Lehmann's bounds on two ¹Σg⁺ levels of C₂¹⁰⁺ at R = 1.25 bohr

Two electrons move in the continuum around fixed nuclei: C(1) and C(2) are a distance R apart, where R = 1.25. In atomic units Ĥ = h₁ + h₂ + 1/r₁₂, with h = −∇²/2 − 6/r_C(1) − 6/r_C(2). Energies omit the nuclear repulsion, 36/1.25 = 28.8. The point group is D∞h, of whose rotations about the z axis only multiples of 45° are used to sort the states. In the sector ¹Σg⁺ (totally symmetric), the levels are E₀ ≤ E₁ ≤ …, with each multiplet counted once. Enclose the lowest few together.

Energy bounds are rounded outwards (lower ones and ρ down, upper ones up), and certified gaps are rounded up. The height above E₀ and its percentage come from the printed bounds.

The states of h below −3.79 are counted by the eigenvalues above 1 of its Birman–Schwinger kernel. Expanding that in 1300 Sturmians, with a bound on the rest, shows that eigenvalue number 26 is at most 0.98, so there are only 25: 5×σg + 4×σu + 3×πu + 2×πg + δg + δu + φu. Gaussian orbitals |i⟩ approximate those, and 2×σu + πu + 2×σg + πg more allow for correlation. Bounds on their residuals prove h ≥ Σ eᵢ|i⟩⟨i| − 3.79(1 − P), where P projects on all 33. These are the main ones used below, with their radius about the centre of charge and their e:

orbital | √⟨r²⟩ | e
1σg | 0.671 | −22.953
1σu | 0.681 | −22.734
2σg | 0.656 | −10.945
3σg | 1.2 | −8.182
2σu | 1.3 | −7.775
3σu | 1.1 | −5.840
4σg | 1.5 | −5.512

Without repulsion a configuration has its bare energy, the sum of its e. A state with an electron outside P is only known to lie above −22.953 − 3.79 = −26.743, a ceiling on every bound from these orbitals. Bazley's projection restores part of the repulsion: by Cauchy–Schwarz, 1/r₁₂ is at least the operator that is (Q r₁₂ Q)⁻¹ on a set Q of configurations and 0 elsewhere, so that replacement lowers every level.

Alone in Q, a configuration is lifted by 1/⟨r₁₂⟩, which is less than its true ⟨1/r₁₂⟩, while the others stay at their bare energies. The lowest few are:

sector | configuration | bare | ⟨r₁₂⟩ | bare + 1/⟨r₁₂⟩ | ⟨1/r₁₂⟩
¹Σg⁺ | (1σg)² | −22.953 − 22.953 = −45.906 | 0.8131 | −44.68 | 2.25
¹Σg⁺ | (1σu)² | −22.734 − 22.734 = −45.468 | 0.8202 | −44.25 | 2.31
¹Σg⁺ | 1σg 2σg | −22.953 − 10.945 = −33.898 | 0.8518 | −32.72 | 1.61
¹Σg⁺ | 1σg 3σg | −22.953 − 8.182 = −31.135 | 1.291 | −30.36 | 1.09
¹Σg⁺ | 1σu 2σu | −22.734 − 7.775 = −30.509 | 1.340 | −29.76 | 1.11
¹Σg⁺ | 1σu 3σu | −22.734 − 5.840 = −28.574 | 1.178 | −27.73 | 1.23
¹Σg⁺ | 1σg 4σg | −22.953 − 5.512 = −28.465 | 1.563 | −27.83 | 0.840

That projection supplies a ρ ≤ Eₙ. Take the lowest n Ritz functions ψ of K correlated Gaussians, with upper bounds λ and residuals r = (Ĥ − λ)ψ. If their matrix of (Ĥ − x)(Ĥ − ρ) has k negative eigenvalues, then at least k levels lie between x and ρ, so Eₙ₋ₖ > x. That is Lehmann's bound. Even with half its kinetic energy, h is certified to stay above −48. So with T the electrons' kinetic energy and any s > 0, Ĥ + c ≥ (T + s)/2 for c = 96 + s/2. Dividing the product by Ĥ + c gives a weighted bound, in which (ρ + c)μ takes the place of ‖r‖² when x is near λ, for a certified μ ≥ 2⟨r|(T + s)⁻¹|r⟩. For comparison, "one by one" estimates the gap from applying that to single functions from the top down, each taking as its ρ the better of the result for the level above and Bazley's bound on it.

¹Σg⁺ has 7·8/2 (σg⊗σg) + 6·7/2 (σu⊗σu) + 4·5/2 (πu⊗πu) + 3·4/2 (πg⊗πg) + 1·2/2 (δg⊗δg) + 1·2/2 (δu⊗δu) + 1·2/2 (φu⊗φu) = 68 configurations. With Q made from the lowest orbitals:

orbitals | size of Q | E₀ ≥ | E₁ ≥ | E₂ ≥
1 | 1 | −45.468 | −44.677 | −33.898
2 | 2 | −44.921 | −42.931 | −33.898
3 | 4 | −44.915 | −42.873 | −32.668
5 | 5 | −44.914 | −42.870 | −32.660
8 | 9 | −44.908 | −42.850 | −32.654
12 | 15 | −44.906 | −42.802 | −32.598
18 | 29 | −44.904 | −42.782 | −32.573
25 | 37 | −44.904 | −42.771 | −32.572
29 | 52 | −44.898 | −42.649 | −32.477
33 | 68 | −44.893 | −42.450 | −32.456

Take n = 2, ρ = −32.46, s = 20 and c = 106. In brackets is each Ritz value's gap to its weighted lower bound, with both rounded outwards:

K | λ₀ | λ₁ | seconds
8 | −44.793 (1.427) | −41.754 (3.811) | 0.3
16 | −44.839 (0.262) | −42.032 (0.386) | 0.7
32 | −44.854 (0.025) | −42.051 (0.031) | 1.8
64 | −44.8558 (0.0014) | −42.0525 (0.0021) | 4.5
128 | −44.855903 (0.000090) | −42.05259 (0.00017) | 14
256 | −44.855907 (0.000024) | −42.052600 (0.000031) | 57

At K = 256, the certified gaps compare with the estimates from the matrix's diagonal alone:

level | ‖r‖²/(ρ − λ) | unweighted gap | μ(ρ + c)/(ρ − λ) | weighted gap | one by one
E₀ | 6.40/12.395907 ≈ 0.52 | 0.52 | 3.94×10⁻⁶·73.54/12.395907 ≈ 2.3×10⁻⁵ | 0.000024 | 9.0×10⁻⁵
E₁ | 5.80/9.592600 ≈ 0.60 | 0.61 | 3.98×10⁻⁶·73.54/9.592600 ≈ 3.1×10⁻⁵ | 0.000031 | 3.1×10⁻⁵

level | leading configurations (uncertified) | best enclosure | height above E₀
E₀ | (1σg)² 58%, (1σu)² 41% | [−44.855931, −44.855907] | —
E₁ | (1σu)² 58%, (1σg)² 41% | [−42.052631, −42.052600] | [2.803276, 2.803331] (±0.00098%)